A sum of squares for the transverse-field Ising model on a graph of six sites and seven bonds

Each site has a spin ½ with Pauli matrices X, Y, Z, and a string is a product of these. Enclose the lowest eigenvalue E₀ of
  (a) H = −2Z₁Z₂ − 2Z₁Z₃ − Z₂Z₃ − Z₂Z₄ − Z₃Z₄ − 2Z₄Z₅ − 2Z₄Z₆ − 3X₁ − 2X₂ − 2X₃ − 3X₄ − 2X₅ − 2X₆
  (b) H = 2Z₁Z₂ + 2Z₁Z₃ + 2Z₂Z₃ + 3Z₂Z₄ + 3Z₃Z₄ + 2Z₄Z₅ + 2Z₄Z₆ − 3X₁ − 3X₂ − 3X₃ − X₄ − X₅ − X₆

Bounds are rounded outwards (lower ones down, upper ones up). Unless stated otherwise, percentages come from the rounded numbers as printed.

(a) Giving each term its own lowest eigenvalue, E₀ ≥ −25. The aim is to write the energy as a constant plus squares A†A, whose means cannot be negative. H is unchanged by the site permutations (2 3) and (5 6). Average the ground state over the group that these generate, and write ≃ between operators that then have equal means. Then H ≃ −4Z₁Z₂ − Z₂Z₃ − 2Z₂Z₄ − 4Z₄Z₅ − 3X₁ − 4X₂ − 3X₄ − 4X₅. In A†A, two strings with real coefficients leave a cross term only if they commute, and a relative factor i reverses that. Take
  A₁ = 4 − 5X₄ − 2iZ₂Y₄ − iZ₃Y₄ − 2iZ₄Y₅
    A₁†A₁ = 50 − 40X₄ − 20Z₂Z₄ − 10Z₃Z₄ + 20Y₄Y₅ + 4Z₂Z₃ ≃ 50 − 40X₄ − 30Z₂Z₄ + 20Y₄Y₅ + 4Z₂Z₃
  A₂ = 8Z₂Z₃ − 2Z₂Z₄ − 4X₃ − 4iY₁Z₂ − 9iZ₂Y₃ − iY₂Z₄
    A₂†A₂ = 182 − 32Z₃Z₄ − 144X₃ − 16X₂Z₃Z₄ + 16Z₂X₃Z₄ + 4X₂ − 72Z₂Z₃ + 72Y₁Y₃ ≃ 182 − 32Z₂Z₄ − 140X₂ − 72Z₂Z₃ + 72Y₁Y₂
  A₃ = 5Z₁ − 4Z₂ − 3iY₁ + 2iY₂
    A₃†A₃ = 54 − 40Z₁Z₂ − 30X₁ − 16X₂ − 12Y₁Y₂
  A₄ = 3Z₄ − 4Z₆ − iY₄ + 3iY₆
    A₄†A₄ = 35 − 24Z₄Z₆ − 6X₄ − 24X₆ − 6Y₄Y₆ ≃ 35 − 24Z₄Z₅ − 6X₄ − 24X₅ − 6Y₄Y₅
Let W = 3A₁†A₁ + A₂†A₂ + 6A₃†A₃ + 10A₄†A₄, and compare it with the energy term by term:
operator | coefficient in W | in 60H
Z₁Z₂ | 6·(−40) = −240 | −240
Z₂Z₃ | 3·4 − 72 = −60 | −60
Z₂Z₄ | 3·(−30) − 32 = −122 | −120
Z₄Z₅ | 10·(−24) = −240 | −240
X₁ | 6·(−30) = −180 | −180
X₂ | −140 + 6·(−16) = −236 | −240
X₄ | 3·(−40) + 10·(−6) = −180 | −180
X₅ | 10·(−24) = −240 | −240
Y₄Y₅ | 3·20 + 10·(−6) = 0 | 0
Y₁Y₂ | 72 + 6·(−12) = 0 | 0
1 | 3·50 + 182 + 6·54 + 10·35 = 1006 | 0
So 60H ≃ W − 1006 + 2Z₂Z₄ − 4X₂. As ⟨W⟩ ≥ 0 and no string's mean exceeds 1 in size, E₀ ≥ (−1006 − 2 − 4)/60 = −253/15 ≥ −16.8667.

For an upper bound, take these blocks side by side (unnormalized, with Z = 1 on ↑):
  7|↑↑↑⟩ + 2|↑↑↓⟩ + 2|↑↓↑⟩ + |↑↓↓⟩ + 3|↓↑↑⟩ + 2|↓↑↓⟩ + 2|↓↓↑⟩ + 2|↓↓↓⟩ on sites 1, 2 and 3, with ⟨X₁⟩ = 62/79, ⟨X₂⟩ = ⟨X₃⟩ = 52/79, ⟨Z₂⟩ = ⟨Z₃⟩ = 53/79, ⟨Z₁Z₂⟩ = ⟨Z₁Z₃⟩ = 43/79, ⟨Z₂Z₃⟩ = 47/79
  6|↑↑↑⟩ + 3|↑↑↓⟩ + 3|↑↓↑⟩ + 2|↑↓↓⟩ + 2|↓↑↑⟩ + 2|↓↑↓⟩ + 2|↓↓↑⟩ + 2|↓↓↓⟩ on sites 4, 5 and 6, with ⟨X₄⟩ = 28/37, ⟨Z₄⟩ = 21/37, ⟨X₅⟩ = ⟨X₆⟩ = 32/37, ⟨Z₄Z₅⟩ = ⟨Z₄Z₆⟩ = 16/37
A term's mean is the product of its parts' means in the blocks. This gives ⟨H⟩ = −2·(43/79) − 2·(43/79) − 47/79 − (53/79)·(21/37) − (53/79)·(21/37) − 2·(16/37) − 2·(16/37) − 3·(62/79) − 2·(52/79) − 2·(52/79) − 3·(28/37) − 2·(32/37) − 2·(32/37) ≤ −15.9804.

Hence −16.8667 ≤ E₀ ≤ −15.9804, a gap of 5.5% of the trial energy's depth below the spectrum's mean (at 0). Numerically (uncertified) E₀ ≈ −16.4457, so the upper bound has 52% of the slack. Of the unrounded lower bound's slack in the ground state, in shares rounded to add up, the squares in turn hold 44%, 19%, 11%, 10%, and the leftover terms 16%.

(b) Term by term, E₀ ≥ −28. Average as before. Then H ≃ 4Z₁Z₂ + 2Z₂Z₃ + 6Z₂Z₄ + 4Z₄Z₅ − 3X₁ − 6X₂ − X₄ − 2X₅. Take
  A₁ = 9 + 2Z₁Z₂ + 2Z₂Z₃ + 6Z₂Z₄ − 6X₂
    A₁² = 161 + 36Z₁Z₂ + 36Z₂Z₃ + 108Z₂Z₄ − 108X₂ + 8Z₁Z₃ + 24Z₁Z₄ + 24Z₃Z₄ ≃ 161 + 44Z₁Z₂ + 36Z₂Z₃ + 132Z₂Z₄ − 108X₂ + 24Z₁Z₄
  A₂ = 5X₄ − 4iY₄Z₅ − 3iZ₄Y₆
    A₂†A₂ = 50 + 40Z₄Z₅ − 30Y₄Y₆ ≃ 50 + 40Z₄Z₅ − 30Y₄Y₅
  A₃ = 10Z₄ + 10Z₅ − 3iY₄ − 6iY₅
    A₃†A₃ = 245 + 200Z₄Z₅ − 60X₄ − 120X₅ + 36Y₄Y₅
  A₄ = 6Z₁ + Z₂ + 2Z₃ − 2Z₄ − 5iY₁
    A₄†A₄ = 70 + 12Z₁Z₂ + 24Z₁Z₃ − 24Z₁Z₄ − 60X₁ + 4Z₂Z₃ − 4Z₂Z₄ − 8Z₃Z₄ ≃ 70 + 36Z₁Z₂ − 24Z₁Z₄ − 60X₁ + 4Z₂Z₃ − 12Z₂Z₄
Let W = 3A₁² + A₂†A₂ + A₃†A₃ + 3A₄†A₄:
operator | in W | in 60H
Z₁Z₂ | 3·44 + 3·36 = 240 | 240
Z₂Z₃ | 3·36 + 3·4 = 120 | 120
Z₂Z₄ | 3·132 + 3·(−12) = 360 | 360
Z₄Z₅ | 40 + 200 = 240 | 240
X₁ | 3·(−60) = −180 | −180
X₂ | 3·(−108) = −324 | −360
X₄ | −60 | −60
X₅ | −120 | −120
Z₁Z₄ | 3·24 + 3·(−24) = 0 | 0
Y₄Y₅ | −30 + 36 = 6 | 0
1 | 3·161 + 50 + 245 + 3·70 = 988 | 0
So 60H ≃ W − 988 − 36X₂ − 6Y₄Y₅. Thus E₀ ≥ (−988 − 36 − 6)/60 = −103/6 ≥ −17.1667.

For an upper bound, take these blocks side by side:
  3|↑↑⟩ + 7|↑↓⟩ + 2|↓↑⟩ + 3|↓↓⟩ on sites 1 and 3, with ⟨X₁⟩ = ⟨X₃⟩ = 54/71, ⟨Z₁⟩ = 45/71, ⟨Z₃⟩ = −45/71, ⟨Z₁Z₃⟩ = −35/71
  2|↑↑⟩ + 5|↓↑⟩ on sites 2 and 4, with ⟨X₂⟩ = 20/29, ⟨Z₂⟩ = ⟨Z₂Z₄⟩ = −21/29, ⟨X₄⟩ = 0, ⟨Z₄⟩ = 1
  |↑⟩ + 4|↓⟩ on site 5, with ⟨X₅⟩ = 8/17, ⟨Z₅⟩ = −15/17
  |↑⟩ + 4|↓⟩ on site 6, with ⟨X₆⟩ = 8/17, ⟨Z₆⟩ = −15/17
This gives ⟨H⟩ = 2·(45/71)·(−21/29) + 2·(−35/71) + 2·(−21/29)·(−45/71) + 3·(−21/29) + 3·(−45/71) + 2·(−15/17) + 2·(−15/17) − 3·(54/71) − 3·(20/29) − 3·(54/71) − 8/17 − 8/17 ≤ −16.1626.

Hence −17.1667 ≤ E₀ ≤ −16.1626, a gap of 6.2% of the trial energy's depth below the spectrum's mean (at 0). Numerically E₀ ≈ −16.4838, so the lower bound has 68% of the slack. The squares hold 21%, 24%, 13%, 10%, and the leftover terms 32%.